Model of an ion on its second red and first blue sidebands: fifth level of a sector

A doublet (σz = ±1, σ₊ = σ₋† = |↑⟩⟨↓|) couples to an untruncated oscillator a. In units of a's quantum,
H = a†a + σz + 0.1(a²σ₊ + a†²σ₋) + 0.8(a†σ₊ + aσ₋).
Enclose the fifth-lowest eigenvalue E among the states that H connects to |0,↓⟩ (no quanta).

Bounds are rounded outwards (lower ones down, upper ones up). Gaps come from the printed numbers.

a²σ₊ annihilates |0,↓⟩, and a†σ₊ and a†²σ₋ alternately generate |0,↓⟩, |1,↑⟩, |3,↓⟩, |4,↑⟩, |6,↓⟩, …. In this chain d(n) = ⟨n|H|n⟩ and β(n) = ⟨n−1|H|n⟩², counting sites from 0.
|3j,↓⟩: d(2j) = 3j − 1, β(2j) = 0.01(3j)(3j−1).
|3j+1,↑⟩: d(2j+1) = (3j+1) + 1 = 3j + 2, β(2j+1) = 0.64(3j+1).
Thus d = −1, 2, 2, 5, 5, 8, 8, 11, … and β = 0, 0.64, 0.06, 2.56, 0.3, 4.48, 0.72, 6.4, ….

For any weight q > 0, a link can lower the energy by at most qψ(n)² + (β/q)ψ(n−1)², by a completed square. So H ≥ diag R, with R(n) = d(n) − q(n) − β(n+1)/q(n+1) and q(0) = 0. For the tail, q(2j) = 0.25(3j) and q(2j+1) = 0.4(3j+1) give
R(2j) = 3j − 1 − 0.25(3j) − 1.6 = 2.25j − 2.6,
R(2j+1) = 3j + 2 − 0.4(3j+1) − 0.04(3j+2) = 1.68j + 1.52.
Beyond site 9, R(n) ≥ R(10) = 8.65 ≥ x = 5.761, so there the pivots of H − x, eliminated inwards by p(n) = d(n) − x − β(n+1)/p(n+1), are at least q(n). From q(10) = 3.75, rounding down:
p(9): 8.239 − 2.1/3.75 → 7.679
p(8): 5.239 − 8.32/7.679 → 4.155
p(7): 5.239 − 1.32/4.155 → 4.921
p(6): 2.239 − 6.4/4.921 → 0.938
p(5): 2.239 − 0.72/0.938 → 1.471
p(4): −0.761 − 4.48/1.471 → −3.807
p(3): −0.761 + 0.3/3.807 → −0.683
p(2): −3.761 + 2.56/0.683 → −0.013
p(1): −3.761 + 0.06/0.013 → 0.854
p(0): −6.761 − 0.64/0.854 → −7.511
With four negative pivots, Sylvester's law of inertia allows at most four levels below x, so E ≥ 5.761.

Cutting the chain after site 9 can only raise each level (Ritz). At x = 5.763, rounding up:
p(9): 8.237 → 8.237
p(8): 5.237 − 8.32/8.237 → 4.227
p(7): 5.237 − 1.32/4.227 → 4.925
p(6): 2.237 − 6.4/4.925 → 0.938
p(5): 2.237 − 0.72/0.938 → 1.47
p(4): −0.763 − 4.48/1.47 → −3.81
p(3): −0.763 + 0.3/3.81 → −0.684
p(2): −3.763 + 2.56/0.684 → −0.02
p(1): −3.763 + 0.06/0.02 → −0.763
p(0): −6.763 + 0.64/0.763 → −5.924
Five are negative, so E < 5.763.

Likewise, with more digits and enough sites to converge, for levels 1 to 6:
level | uncoupled | lower | upper
1 | −1 | −1.2013 | −1.2012
2 | 2 | 1.2429 | 1.2430
3 | 2 | 2.2459 | 2.2460
4 | 5 | 3.7720 | 3.7721
5 | 5 | 5.7621 | 5.7622
6 | 8 | 6.3752 | 6.3753
Levels 5 and 6 stay at least 0.613 apart.

Levels 4 to 6 have the mean spacing D ≈ 1.30. Each row is a separate certificate, whose pivots keep more digits than the worked ones.
last site kept | lower (pivots) | upper (chain cut there) | gap/D | time
4 | 4.15 (tail) | 5.97 | 1.4 | 3 ms
5 | 4.15 (tail) | 5.79 | 1.3 | 3 ms
7 | 5.7612 | 5.7642 | 0.0023 | 3 ms
8 | 5.76182 | 5.76262 | 6.2e-4 | 3 ms
10 | 5.7621736 | 5.7621781 | 3.5e-6 | 4 ms
12 | 5.762175694 | 5.762175705 | 8.5e-9 | 5 ms
(tail): set by the least R further out.

The uncertified eigenvector's largest weights are 77.4% on |4,↑⟩, 14.1% on |3,↓⟩ and 3.3% on |7,↑⟩, with ⟨a†a⟩ ≈ 4.17 and ⟨σz⟩ ≈ 0.630.